The Hartree–Fock weight in methyllithium, from energy moments

Methyllithium, H₃CLi, has C–Li in that order along the threefold axis z, and one H in the yz plane. It has C–H = 1.11 Å, C–Li = 1.97 Å and ∠HCLi = 113°. Ĥ is the Coulomb Hamiltonian of 8 electrons (4 more are frozen) in 8 orbitals: 3a₁² 1e⁴ 4a₁² of Hartree–Fock (RHF) in cc-pVDZ, and the span of their 4 most occupied MP2 natural virtuals. Its rounded integrals define a finite-basis problem, not the continuum one. Energies are in mEh, with totals counted from E(RHF) = −47.021 Eh. The Fock levels are 3a₁ −818 (53% on C), 1e −447 (52% on C), 4a₁ −284 (78% on C), 5a₁ 579, 2e 655 (52% on H) and 6a₁ 700. Percentages are uncertified weights of orbitals on sets of like atoms and, below, of vectors in excitations i → a of the RHF determinant (only the largest are listed).

ψ is the lowest of 924 ¹A′ states (in Cs), with energy E₀. Bound w = |⟨Φ|ψ⟩|², for the RHF determinant Φ, from its Lanczos coefficients a_k (diagonal) and b_k, which encode its energy moments, and a sharp floor under the second level. Bounds are rounded outwards. Widths are taken from the printed bounds; other table entries, intermediate steps and diagnostics use unrounded values.

As exceptions, (V/D)², the share of the variance and the share of the slack come from the printed numbers.

The second ¹A′ level (93% 4a₁ → 2e), rounded down, is β = 494. A verified Cholesky factorization of Ĥ − β plus a rank-one term proves that only ψ lies below it (this step needs the whole matrix, and is not timed below). So w is Φ's whole weight below 494. These are the heaviest excitations in ψ, each with the norm V and mean energy D of its part of ĤΦ, and the first-order weight (V/D)² (all uncertified):
excitation | coupling V | energy D | (V/D)² | weight in ψ
1e² → 2e² | 189 | 1635 | 0.013 | 0.012
1e 4a₁ → 5a₁ 2e | 168 | 1562 | 0.012 | 0.0073
4a₁² → 5a₁² | 109 | 1089 | 0.010 | 0.0070
3a₁ 1e → 2e 6a₁ | 166 | 2075 | 0.0064 | 0.0064
3a₁ 4a₁ → 5a₁ 6a₁ | 101 | 1804 | 0.0031 | 0.0017

Their V² make up 74% of the variance, b₁² = 390.95². With a₁ = 0, Cantelli's inequality gives w ≥ 494²/(494² + 390.95²) ≈ 0.614. Next, a₂ = 1958.81, so the Ritz values are 979.405 ∓ √(979.405² + 390.95²) = −75.15 and 2033.96. As E₀ is below the first, averaging (Ĥ − 2033.96)² in Φ gives w ≤ (390.95² + 2033.96²)/2109.11² ≈ 0.965 (Gauss). For the other side, the pivots of the Lanczos matrix minus β start from d₁ = −494, with d₂ = 1958.81 − 494 + 390.95²/494 = 1774.2. Closing the chain with a* = β + b₂²/d₂ = 494 + 730.49²/1774.2 = 794.8 makes β an eigenvalue, with the levels −104, 494 and 2363.6 (Gauss–Radau) and the lowest eigenvector (1, −0.2661, 0.2163). No spectrum with these moments has less weight below β (Chebyshev–Markov–Stieltjes), so w ≥ 1/(1 + 0.2661² + 0.2163²) ≈ 0.894.

Repeating this for 7 steps (6 ms to find a_k and b_k), the lowest levels also enclose E₀ (Lehmann, Ritz). The last column uses the uncertified w = 0.95281:
k | a_k | b_k | d_k | a* | E₀ ≥ | E₀ ≤ | w ≥ | w ≤ | width/(1 − w)
1 | 0 | 391 | −494 | 185 | −309.4 | 0 | 0.614 | 1 | 8.2
2 | 1959 | 730 | 1774 | 795 | −104.1 | −75.1 | 0.894 | 0.965 | 1.5
3 | 3207 | 1283 | 2412 | 1176 | −86.1 | −81.3 | 0.941 | 0.957 | 0.34
4 | 3255 | 1623 | 2079 | 1760 | −83.9 | −82.5 | 0.9492 | 0.9541 | 0.10
5 | 4213 | 1400 | 2452 | 1293 | −83.18 | −82.92 | 0.9519 | 0.9532 | 0.028
6 | 3817 | 1830 | 2524 | 1821 | −83.054 | −82.986 | 0.95256 | 0.95293 | 0.0078
7 | 3798 | 1262 | 1977 | 1300 | −83.022 | −83.007 | 0.952747 | 0.952836 | 0.0019

At k = 3, 74% of the slack is in the lower bound, whose spectrum puts 0.022 at 494. The true second level has no weight, and the heaviest excited levels have 0.0037 at 917 (29% 1e 4a₁ → 5a₁ 2e), 0.0058 at 1402 (31% 1e 4a₁ → 5a₁ 2e) and 0.0036 at 1664 (19% 3a₁ 1e → 2e 6a₁), uncertified. Lowering β to 205 or 32 would leave w ≥ 0.911 or 0.755. Knowing E₀ = −83.01 would give Eckart's w ≥ 494/577.01 ≈ 0.856, and Gordon's w ≤ 1/(1 + (83.01/390.95)²) ≈ 0.957, and then [0.9442, 0.9538] at k = 2, [0.9512, 0.9531] at k = 3 and [0.95239, 0.95286] at k = 4.

Varying C–Li, with new orbitals each time:
C–Li | b₁ | a₂ | b₂ | β | w ≥ (Cantelli) | w at k = 2 | w later | heaviest excitation
1.70 Å | 389 | 1983 | 715 | 495 | 0.617 | [0.899, 0.966] | [0.9524, 0.9564] at k = 4 | 1.1% 1e² → 2e²
1.97 Å | 391 | 1959 | 730 | 494 | 0.614 | [0.894, 0.965] | [0.9492, 0.9541] at k = 4 | 1.2% 1e² → 2e²
2.30 Å | 392 | 1918 | 749 | 406 | 0.517 | [0.864, 0.963] | [0.9455, 0.9483] at k = 5 | 1.2% 1e² → 2e²
2.70 Å | 392 | 1873 | 770 | 302 | 0.372 | [0.807, 0.962] | [0.9348, 0.9382] at k = 6 | 2.0% 4a₁² → 5a₁²
3.20 Å | 390 | 1829 | 789 | 202 | 0.211 | [0.705, 0.960] | [0.9128, 0.9169] at k = 7 | 4.1% 4a₁² → 5a₁²